Contact forces on a line: energy bounds for AAAABB with masses 2 : 1

Particles on a continuous line, at zero total momentum, have H = Σpᵢ²/2mᵢ − Σgᵢⱼ δ(xᵢ − xⱼ), with ħ = 1, masses m_A = 2 and m_B = 1, and couplings g_AA = 2, g_AB = 3 and g_BB = 0. Like particles are bosons. Bound the bottom E of the spectrum of AAAABB, and test its stability.

Bounds given as decimals are rounded outwards (lower ones down, upper ones up), and decimal values of ε down. Percentages come from the printed numbers.

Pairs. If the kinetic energy is shared out as Σaᵢⱼpᵢⱼ², with pᵢⱼ conjugate to xᵢ − xⱼ, each attractive pair contributes at least −g²/4a. With μ the reduced mass, the naive a = 1/(10μ) drops the pairs' overall motion, and Hall and Post's a = (mᵢ + mⱼ)/(2μΣm) does not. Their optimized version also mixes spectators' momenta into each pᵢⱼ (particles are numbered alphabetically). Percentages are gaps to the best upper bound, relative to its size.
The attractive pairs AA and AB get a = (1/10, 3/20) and E ≥ 6 × (−10) + 8 × (−15) = −180 (127%), or a = (1/5, 9/40) and E ≥ 6 × (−5) + 8 × (−10) = −110 (39%). With p₁₂ = (p₁ − p₂)/2 and p₁₅ = (p₁ − p₅)/2 + (21/190)(p₂ + p₃ + p₄) + (16/95)p₆, the shares can be a = (0.16513, 0.27973), rounded down, and E ≥ −100.69 (27%).

Orderings. Cut space into the orderings of the particles, and split each contact's g into shares y and y′ for the two orderings that meet there. In one ordering, give the particles numbers u that step up by y from left to right. Completing the squares |∂ᵢΨ + 2mᵢuᵢΨ|², with Σmu shifted to 0, absorbs those shares and leaves the energy ε = −2[Σmu² − (Σmu)²/Σm], so E ≥ min ε. One choice is y = g/2. Another is Barta's, 2mᵢuᵢ = −∂ᵢ ln ψ for ψ = exp(−Σκᵢⱼ|xᵢ − xⱼ|) with κ = μg, and then ε is ψ's local energy. Mirror images are counted together.
Here κ = 2 (AA), 2 (AB) and 0 (BB).
ordering | ε for y = g/2 | 2mu from ψ | its ε
AAAABB | −244/5 | −10, −6, −2, 2, 8, 8 | −100
AAABAB | −469/5 | −10, −6, −2, 4, 6, 8 | −84
AAABBA | −316/5 | −10, −6, −2, 4, 4, 10 | −76
AABAAB | −484/5 | −10, −6, 0, 2, 6, 8 | −76
AABABA | −661/5 | −10, −6, 0, 2, 4, 10 | −68
AABBAA | −68 | −10, −6, 0, 0, 6, 10 | −68
ABAAAB | −421/5 | −10, −4, −2, 2, 6, 8 | −76
ABAABA | −116 | −10, −4, −2, 2, 4, 10 | −68
BAAAAB | −56 | −8, −6, −2, 2, 6, 8 | −84
Halving is limited by AABABA, where u = (0, 1, 5/2, 4, 11/2, 7) and E ≥ −2[337/2 − 32²/10] = −661/5 (67%). Barta's choice is limited by AAAABB, and gives E ≥ −100 (26%).

Best shares. Maximizing min ε, with y + y′ ≥ g at each contact, is a convex problem, whose solution is rounded here. The last column compares its multipliers with the orderings' probabilities in the best one-term trial state, each rounded so that they add up to 1.
ordering | y | ε | probability
AAAABB | 1, 1, 1, 2.807, 0 | −79.37 | 0.148 / 0.122
AAABAB | 1, 1, 2.051, 0.193, 1.957 | −79.36 | 0.141 / 0.130
AAABBA | 1, 1, 2.275, 0, 1.043 | −79.37 | 0.094 / 0.099
AABAAB | 1, 1.336, 0.949, 1, 2.105 | −79.38 | 0.145 / 0.147
AABABA | 1, 1.512, 0.725, 1.33, 0.895 | −79.38 | 0.098 / 0.111
AABBAA | 1, 1.67, 0, 1.67, 1 | −79.35 | 0.042 / 0.049
ABAAAB | 0.648, 1.664, 1, 1, 2.215 | −79.37 | 0.162 / 0.168
ABAABA | 0.785, 1.488, 1, 1.488, 0.785 | −79.33 | 0.056 / 0.064
BAAAAB | 2.352, 1, 1, 1, 2.352 | −79.36 | 0.114 / 0.110
So E ≥ −79.38, and with six decimals in y, E ≥ −79.37 (0.30%, 0.1 s).

Upper bounds. The state exp(−Σ c × gap between neighbours) is continuous if each rate c depends only on the two groups that the gap separates, and an ordering then has weight Π1/c, as does its mirror image.
Barta's ψ has c = 10 (A|AAABB), 8 (B|AAAAB), 16 (AA|AABB), 14 (AB|AAAB), 16 (BB|AAAA), 18 (AAA|ABB) and 16 (AAB|AAB), and the weighted mean of its ε gives E ≤ −78.72. Rates (10, 7.6, 16, 14, 15, 18, 16) give −78.91, and a sum of six such terms gives −79.13 (8.1 s).

Result. The same method bounds the fragments, whose energies are the break-up thresholds. For the whole cluster, −79.37 ≤ E ≤ −79.13. The thresholds obey E(AAAAB) ≥ −48.45, E(AAABB) ≥ −44.09, E(AAAB) + E(AB) ≥ −28.25 and E(AABB) + E(AA) ≥ −22.33, and the rest are no lower than the last, so AAAABB is stable by at least 30.